Saturation field of competing exchange on a six-coordinated tetragonal net, J = (1, 0.5, −2)

Spins 1/2 sit on an infinite six-coordinated tetragonal net. Its 3D cell has eight sites (A1 to A8), and A1(0,0,1) is A1 shifted by (0,0,1) cells. Each cell's 24 bonds form three symmetry classes:
class 1, J₁ = 1: A1–A1(0,0,1), A2–A2(0,0,1), A3–A3(0,0,1), A4–A4(0,0,1), A5–A5(0,0,1), A6–A6(0,0,1), A7–A7(0,0,1), A8–A8(0,0,1) (making chains)
class 2, J₂ = 0.5: A1–A3, A1–A3(0,0,1), A2–A5, A2–A5(0,0,1), A4–A6, A4–A6(0,0,−1), A7–A8, A7–A8(0,0,−1) (making chains)
class 3, J₃ = −2: A1–A2, A1–A6(1,0,−1), A2–A8(1,0,0), A3–A4, A3–A5(0,1,0), A4–A7(0,1,1), A5–A7, A6–A8 (making chains)
H = Σ J Sᵢ·Sⱼ − h Σ Sᶻᵢ counts each bond once, with ħ = 1. Bound h*, the least h at which the fully polarized state is a ground state.

Bounds are rounded outwards (lower ones down, upper ones up), and a tiny safety margin can shift even round values. Gaps come from the printed bounds.

Let p₁, p₂, p₃ average the singlet projector Π = 1/4 − S·S by class, and n average ν = 1/2 − Sᶻ. A cell's energy exceeds the polarized state's by −8p₁ − 4p₂ + 16p₃ + 8hn. Since 0 ≤ Πᵢⱼ ≤ νᵢ + νⱼ, and the antiferromagnetic couplings sum to 3 at A1, h* ≤ 3.

Give a magnon, or one flipped spin, the amplitudes u = 0, 0, 0, −2, 2, 0, 3, 0 on A1, A2, A3, A4, A5, A6, A7, A8, changing sign with each step along the third axis. A bond's Π is then (Δu)²/2, and by class Σ(Δu)² is 2 × 4² + 6² = 68, 4 × 2² + 2 × 3² = 34 and 2 × 1² + 2 × 2² = 10. So h* ≥ (68 + 0.5 × 34 − 2 × 10)/(2 × 17) = 65/34 > 1.911.

This optimized state lies below the polarized one for h under its entry, by interval arithmetic.
state | h* ≥
one magnon, with Bloch phases (73°, −74°, 147°) per cell | 2.083
A search for compact bound states of two, three or four magnons found none that beats one magnon.

Spread the coefficients of −8p₁ − 4p₂ + 16p₃ + 8hn over a cluster to make an operator W, perhaps with added terms whose weights cancel over equivalent places. If W ≥ 0, then summing its symmetry copies shows that no state lies below the polarized one, so h* ≤ h. Here are two of 34 clusters tried with tuned weights, each the best trade-off of bound and simplicity in its size range:
I, A1 with four of its six neighbours and two further sites: A1, A3, A3(0,0,1), A2, A6(1,0,−1), A8(1,0,0), A8(1,0,−1)
II, a pentagon with four of its 17 neighbours: A1, A2, A8(1,0,0), A6(1,0,0), A1(0,0,1), A2(0,0,1), A6(1,0,−1), A4(1,0,0), A5(0,0,1)
The table has the best h at which a search by Newton's method certified each, to 0.001, with the number of free weights in brackets.
cluster | sites | equal weights | tuned weights | added pair terms | added three-site terms | gap relative to 2.083 | seconds
I | 7 | 4.376 | 2.212 (5) | 2.185 (11) | 2.116 (19) | 1.6% | 2
II | 9 | 2.963 | 2.088 (8) | 2.084 (24) | 2.084 (82) | 0.048% | 2

At h = 2.09, number the sites of II from 1 to 9 and share out these weights evenly:
Π, class 1, total −8: −1.78 over 1–5; −6.22 over 2–6, 4–7
Π, class 2, total −4: −2.08 over 2–9, 4–8; −1.92 over 6–9, 7–8
Π, class 3, total 16: 5.61 over 1–2, 4–5; 2.23 over 1–7, 5–6; 8.16 over 2–3, 3–4
ν, total 16.72: 2.44 over 1, 5; 5.99 over 2, 4; −0.8 over 3; 6.59 over 6, 7; 2.5 over 8, 9
With 1 to 6 flipped spins, W's lowest levels are 0.00099, 0.0023, 0.070, 0.0029, 1.3, 2.6, and no other sector of flipped spins goes below the least of them. Interval Cholesky factorization proves W ≥ 0.00099 outside the polarized state, where it vanishes, so h* ≤ 2.09. The table's 2.088 comes from a separate certificate at that h, with the weights tuned to seven decimals.

The best upper bound is the table's entry for II with added pair terms, whose certificate isn't printed. So 2.083 ≤ h* ≤ 2.084. The two sides are only 0.001 apart.